Two-sided bounds on the π ionization energies of 2-aminopurine

2-Aminopurine, C₅H₅N₅, has the SMILES Nc1ncc2nc[nH]c2n1, whose order numbers its heavy atoms. It is held planar, with these (y, z) in Å: N1 (−0.47, 2.94), C2 (−0.07, 1.64), N3 (1.28, 1.44), C4 (1.72, 0.18), C5 (0.82, −0.89), N6 (0.97, −2.27), C7 (−0.26, −2.72), N8 (−1.22, −1.73), C9 (−0.54, −0.53), N10 (−1.04, 0.70), H on N1 (−1.45, 3.16), H on N1 (0.23, 3.67). The other hydrogens lie on the outer bisectors, with C–H = 1.09 Å and N–H = 1.01 Å. Ĥ is the Coulomb Hamiltonian of 8 of its 12 valence π electrons (62 electrons in all are frozen) in 8 orbitals: π₃² π₄² π₅² π₆² of Hartree–Fock (RHF) in 6-31G, and the 4 virtual π combinations closest to the STO-3G space. Its rounded integrals define a finite-basis problem, not the continuum one. Energies are in eV, with totals counted from E(RHF) = −464.288 Eh. The Fock levels are π₃ −12.85 (22% on C4), π₄ −11.92 (43% on N1), π₅ −10.54 (27% on N8), π₆ −8.26 (21% on C5), π₇ 4.46 (38% on C4), π₈ 5.90 (28% on C9), π₉ 7.62 (31% on C7) and π₁₀ 11.49 (23% on C5). Percentages are uncertified weights of orbitals on atoms and, below, of vectors in excitations i → a of the RHF determinant (only the largest are listed).

ψ is the lowest of 1764 ¹A′ states (in Cs). Bound the vertical ionization energies I₁ ≤ I₂ ≤ …, counted within each symmetry, to ²A″ states of C₅H₅N₅⁺ in the same orbitals, with trial spaces of up to n + 1 holes and n particles (1h, 2h1p, …) and sharp floors under higher levels. Bounds are rounded outwards. Widths are taken from the printed bounds; other table entries, intermediate steps and diagnostics use unrounded values.

As exceptions, the intervals for I + ε and comparisons between bounds come from the printed numbers. In the tables, the Ritz value θ₁ is an upper bound, and so is rounded up.

A converged Temple bound fixes ψ's energy at −1.6884. Counted from there, Ritz values θ_j are upper bounds on I_j. Let W be the Gram matrix of their residuals, with W₁₁ = σ₁². Let β_m be level m + 1, rounded down after an untimed diagonalization and proved by a Cholesky factorization, so that I_(m+1) ≥ β_m. If θ_m < β_m, the eigenvalues of the m×m matrix θ_j δ_jk − W_jk/√((β_m − θ_j)(β_m − θ_k)) are lower bounds on I₁ to I_m (Lehmann; Temple for m = 1).

²A″ has 2352 states, beginning with 90% π₆ hole, 88% π₅ hole, 78% π₄ hole and 78% π₃ hole, and β₁ = 10.17, β₂ = 11.20 and β₃ = 12.15. The bare π₆ hole has θ = 8.263 + 1.688, and 24% of its variance is from 2h1p terms; its largest part is 5.5% π₄ π₆ → π₈. At 3h2p, θ₁ = 8.288, θ₂ = 10.297, W₁₁ = 3.401, W₂₂ = 4.143 and |W₁₂| = 0.2029. Temple gives I₁ ≥ 8.288 − 3.401/(10.17 − 8.288) ≈ 6.48. For m = 2 the diagonal is 8.288 − 3.401/2.912 = 7.12 and 10.297 − 4.143/0.903 = 5.71, and the coupling 0.2029/√(2.912×0.903) = 0.125, so I₁ ≥ 5.69 and I₂ ≥ 7.13.
space | size | ms | θ₁ | σ₁ | I₁ ≥ (m = 1) | I₁ ≥ (m = 2) | I₁ ≥ (m = 3) | I₂ without β₁ | I₃ without β₂
1h | 4 | 10 | 9.96 | 6.01 | −156 | – | – | ≤ 12.23 | ≤ 13.61
2h1p | 68 | 7 | 9.34 | 5.25 | −23.58 | – | – | ≤ 11.37 | ≤ 12.59
3h2p | 412 | 14 | 8.29 | 1.84 | 6.48 | 5.69 | 4.13 | [7.47, 10.30] | [8.07, 11.38]
4h3p | 1176 | 160 | 8.23 | 1.15 | 7.54 | 7.77 | 7.87 | [9.06, 10.22] | [9.52, 11.25]
5h4p | 1940 | 740 | 8.202 | 0.245 | 8.170 | 8.181 | 8.186 | [10.144, 10.182] | [11.07, 11.21]
6h5p | 2284 | 1200 | 8.2005 | 0.103 | 8.1950 | 8.1969 | 8.1977 | [10.1748, 10.1802] | [11.179, 11.205]
At 5h4p, m = 3 is 2.0 times as tight as Temple. At 3h2p, m = 3 is 2.3 times looser than Temple.

The best bounds, including those from β, compare with Koopmans' theorem (ε is the Fock level, as rounded) as follows, for the distinct tabulated levels enclosed to within 2 eV:
state | largest part | I | width/I | Koopmans' −ε | I + ε
1 ²A″ | 90% π₆ hole | [8.1977, 8.2005] | 0.034% | 8.26 | [−0.0623, −0.0595]
2 ²A″ | 88% π₅ hole | [10.1748, 10.1802] | 0.053% | 10.54 | [−0.3652, −0.3598]
3 ²A″ | 78% π₄ hole | [11.20, 11.205] | 0.045% | 11.92 | [−0.720, −0.715]